Bounds from closed walks for the mass-imbalanced Hubbard model on the dice lattice at n = 1

Spin-½ electrons move on an infinite two-dimensional lattice with sites A, B and C in each cell. Each cell's bonds, with the far end's cell offset in brackets, are A–B, B–A(1,0), C–A(1,0), B–A(0,1), C–A(0,1), C–A(1,1). Coordination numbers are 6 for A, and 3 for B and C.

  H = Σ_bonds [−t↑ T↑_ij − t↓ T↓_ij] + Σ_sites U d_i,

with T↑_ij = c†_i↑ c_j↑ + h.c., T↓_ij = c†_i↓ c_j↓ + h.c., n_i = n_i↑ + n_i↓ and d_i = n_i↑ n_i↓. Here t↑ = 1, t↓ = 0.6 and U = 4. There is n = 1 electron per site, with any magnetization, and e is the ground-state energy per site. What do closed walks prove about e and ⟨d⟩?

Bounds are rounded outwards (lower ones down, upper ones up), and a tiny safety margin can shift even round values. Gaps come from the printed bounds, as does the percentage after “at least”, which is rounded down.

The Langer–Mattis bound. The lattice is bipartite, with A on one side and B and C on the other, so averaging over particle–hole conjugation makes every ⟨n_iσ⟩ = ½. Then b_iσ = (2n_i,−σ − 1)c_iσ has {b, b†} = 1 and ⟨{c, b†}⟩ = 0, so c and b obey Pauli's principle as two orbitals would. Since d = (c†b + b†c)/4 + n_σ/2, H is quadratic in them apart from U/4 per site, and a level ε of the spin-up hopping matrix gives the block [[ε, 0.625], [0.625, 0]] for spin up and 0.6 times that for spin down, with U shared in the ratio of the hoppings. Filling the negative levels gives
  e ≥ 1 − avg √(0.64ε² + 1),
where avg is the mean over that matrix's spectrum. The Fermi sea of the mean hopping in a staggered magnetic field ±Δ has ⟨d_i⟩ = ¼ − m_i², m_i being its staggered shift of ⟨n_i↑⟩. With |U|m² ≥ 2Δm − Δ²/|U|,
  e ≤ 1 + Δ²/4 − avg √(0.64ε² + Δ²).

At wave vector k the levels solve ε³ − (6 + 4 cos k₁ + 4 cos k₂ + 4 cos(k₁ − k₂))ε = 0. Let w count the walks of j steps to each site. Then Σw², averaged over the start, is M_2j = avg ε^2j.
  From A, by j:
    1: 1 on C(−1,−1), B(−1,0), C(−1,0), B(0,−1), C(0,−1), B. Σw² = 6.
    2: 6 on A; 2 on A(−1,0), A(−1,1), A(0,−1), A(0,1), A(1,−1), A(1,0). Σw² = 60.
    3: 10 on 6 sites; 4 on 6 sites; 2 on 12 sites. Σw² = 744.
    4: 60 on A; 32 on A(−1,0), A(−1,1), A(0,−1), A(0,1), A(1,−1), A(1,0); 8 on A(−2,1), A(−1,−1), A(−1,2), A(1,−2), A(1,1), A(2,−1); 4 on A(−2,0), A(−2,2), A(0,−2), A(0,2), A(2,−2), A(2,0). Σw² = 10224.
    5: 124 on 6 sites; 72 on 6 sites; 44 on 12 sites; 12 on 12 sites; 8 on 6 sites; 4 on 12 sites. Σw² = 148896.
    6: 744 on A; 480 on 6 sites; 192 on 6 sites; 120 on 6 sites; 24 on 12 sites; 8 on 6 sites. Σw² = 2250816.
  From B (and likewise C), by j:
    1: 1 on A, A(0,1), A(1,0). Σw² = 3.
    2: 3 on B; 2 on C(−1,0), C(0,−1), C; 1 on C(−1,−1), B(−1,0), B(−1,1), C(−1,1), B(0,−1), B(0,1), B(1,−1), C(1,−1), B(1,0). Σw² = 30.
    3: 10 on A, A(0,1), A(1,0); 4 on A(−1,1), A(1,−1), A(1,1); 2 on A(−1,0), A(−1,2), A(0,−1), A(0,2), A(2,−1), A(2,0). Σw² = 372.
    4: 30 on B; 24 on 3 sites; 16 on 6 sites; 14 on 3 sites; 6 on 6 sites; 4 on 6 sites; 2 on 12 sites. Σw² = 5112.
    5: 124 on 3 sites; 72 on 3 sites; 44 on 6 sites; 12 on 6 sites; 8 on 3 sites; 4 on 6 sites. Σw² = 74448.
    6: 372 on B; 320 on 3 sites; 240 on 6 sites; 212 on 3 sites; 128 on 6 sites; 96 on 6 sites; 60 on 6 sites; 56 on 6 sites; 24 on 3 sites; 16 on 6 sites; 12 on 12 sites; 8 on 3 sites; 4 on 12 sites. Σw² = 1125408.
So M_2 = (6 + 2 × 3)/3 = 4, M_4 = (60 + 2 × 30)/3 = 40, M_6 = (744 + 2 × 372)/3 = 496, M_8 = (10224 + 2 × 5112)/3 = 6816, M_10 = 99264 and M_12 = 1500544.

In x = ε², the square root has negative even derivatives and positive odd ones. So Gauss's quadrature overestimates its mean, and Radau's, with an extra node at x = 0, underestimates it.
  One Gauss node, at M_2: e ≥ 1 − √(0.64 × 4 + 1) ≥ −0.8868.
  One Radau node, at M_4/M_2 = 10 with weight M_2²/M_4 = 0.4, and Δ = 1.6: 1 + 0.64 − (0.6) × 1.6 − (0.4)√(0.64 × 10 + 2.56) gives e ≤ −0.5173.
More nodes are zeros of the orthogonal polynomials P_(j+1) = εP_j − a_j P_(j−1), with a_j = 4, 6, 4, 16/3, 11/3, 127/22. Each sum is of weight × square root, and its bound is certified from unrounded values.
  Gauss, to M_6: x² − 14x + 16 = 0 at 1.25544 and 12.74456; 0.76112 × 1.34294 + 0.23888 × 3.02597 ≈ 1.74498, so e ≥ −0.7450.
  Radau, to M_8, Δ = 1.6: 3x² − 58x + 208 = 0 at 4.75636 and 14.57697; 0.46154 × 1.60000 + 0.39194 × 2.36729 + 0.14652 × 3.44808 ≈ 2.17151, so e ≤ −0.5315.
  Gauss, to M_10: 3x³ − 69x² + 362x − 176 = 0 at 0.54058, 7.03676 and 15.42266; 0.60705 × 1.16016 + 0.28482 × 2.34596 + 0.10813 × 3.29704 ≈ 1.72896, so e ≥ −0.7290.
  Radau, to M_12, Δ = 1.6: 22x³ − 633x² + 5110x − 10096 = 0 at 2.93232, 9.69046 and 16.14995; 0.40254 × 1.60000 + 0.33743 × 2.10634 + 0.18406 × 2.96005 + 0.07597 × 3.59110 ≈ 2.17245, so e ≤ −0.5324.
Walks of 16 steps give −0.7261 ≤ e ≤ −0.5325, and of 24 or 32 steps give −0.7254 ≤ e ≤ −0.5325, in <0.1 s. By Radau's rule the lower formula is at most −0.7253.

Anderson's bound instead spreads one cell of H − μN over equivalent terms of an operator h on the sites B00 C00 A01 B01 A10 A11, numbered from 1, and takes its lowest level over all particle numbers. Sites are named by position, so B10 is site B of cell (1,0). The best weights, at μ = 2, round to
  h = −0.91(T↓_13 + T↓_34)/2 − 0.68(T↓_15 + T↓_46)/2 − 1.04 T↓_23 − 0.97(T↓_25 + T↓_26)/2 − 1.59(T↑_13 + T↑_34)/2 − (T↑_15 + T↑_46)/2 − 1.64 T↑_23 − 1.77(T↑_25 + T↑_26)/2 + 3.14 d_3 + 0.86(d_5 + d_6)/2 + 2.73(d_1 + d_4)/2 + 5.27 d_2 − 1.57 n_3 − 0.43(n_5 + n_6)/2 − 1.37(n_1 + n_4)/2 − 2.63 n_2.
With 0, 1, 2, … electrons the lowest levels are about 0.00, −4.25, −6.45, −7.42, −8.15, −8.53, −8.773, −8.54, −8.15, −7.43, −6.46, −4.26, 0.00. The proved minimum gives e ≥ [−8.7735 + 2 × 3]/3 = −0.9245.
Below, U varies, and the best bounds' gap is relative to |upper bound|.
U | Langer–Mattis | cluster | upper bound | gap
1 | −1.0382 | −1.3903 | −0.9742 | 6.6%
2 | −0.9127 | −1.2102 | −0.7893 | 16%
4 | −0.7254 | −0.9245 | −0.5325 | 36%
8 | −0.4987 | −0.5753 | −0.3027 | 65%
16 | −0.2940 | −0.3001 | −0.1575 | 87%
The cluster is better in no row. At large U the two formulas tend to −5.12/|U| and −2.56/|U|.

At U = 4, a Hartree–Fock state (local spins up to 0.42, a net spin of 0.17 per site) improves the upper bound to −0.5461, so at least 7% of the gap between the two 32-step bounds lies on the upper side. Thus −0.7254 ≤ e ≤ −0.5461. The lower bound comes from walks of 32 steps, by a separate certificate that is not shown. Since e is concave in U with slope ⟨d⟩, the chord to U = 16 gives ⟨d⟩ ≥ (−0.2940 + 0.5461)/12 ≥ 0.021, and that to U = 1 gives ⟨d⟩ ≤ (−0.5461 + 1.0382)/3 ≤ 0.165. Uncertified, the lower formula's slope is 0.078, and the best trial state has 0.095.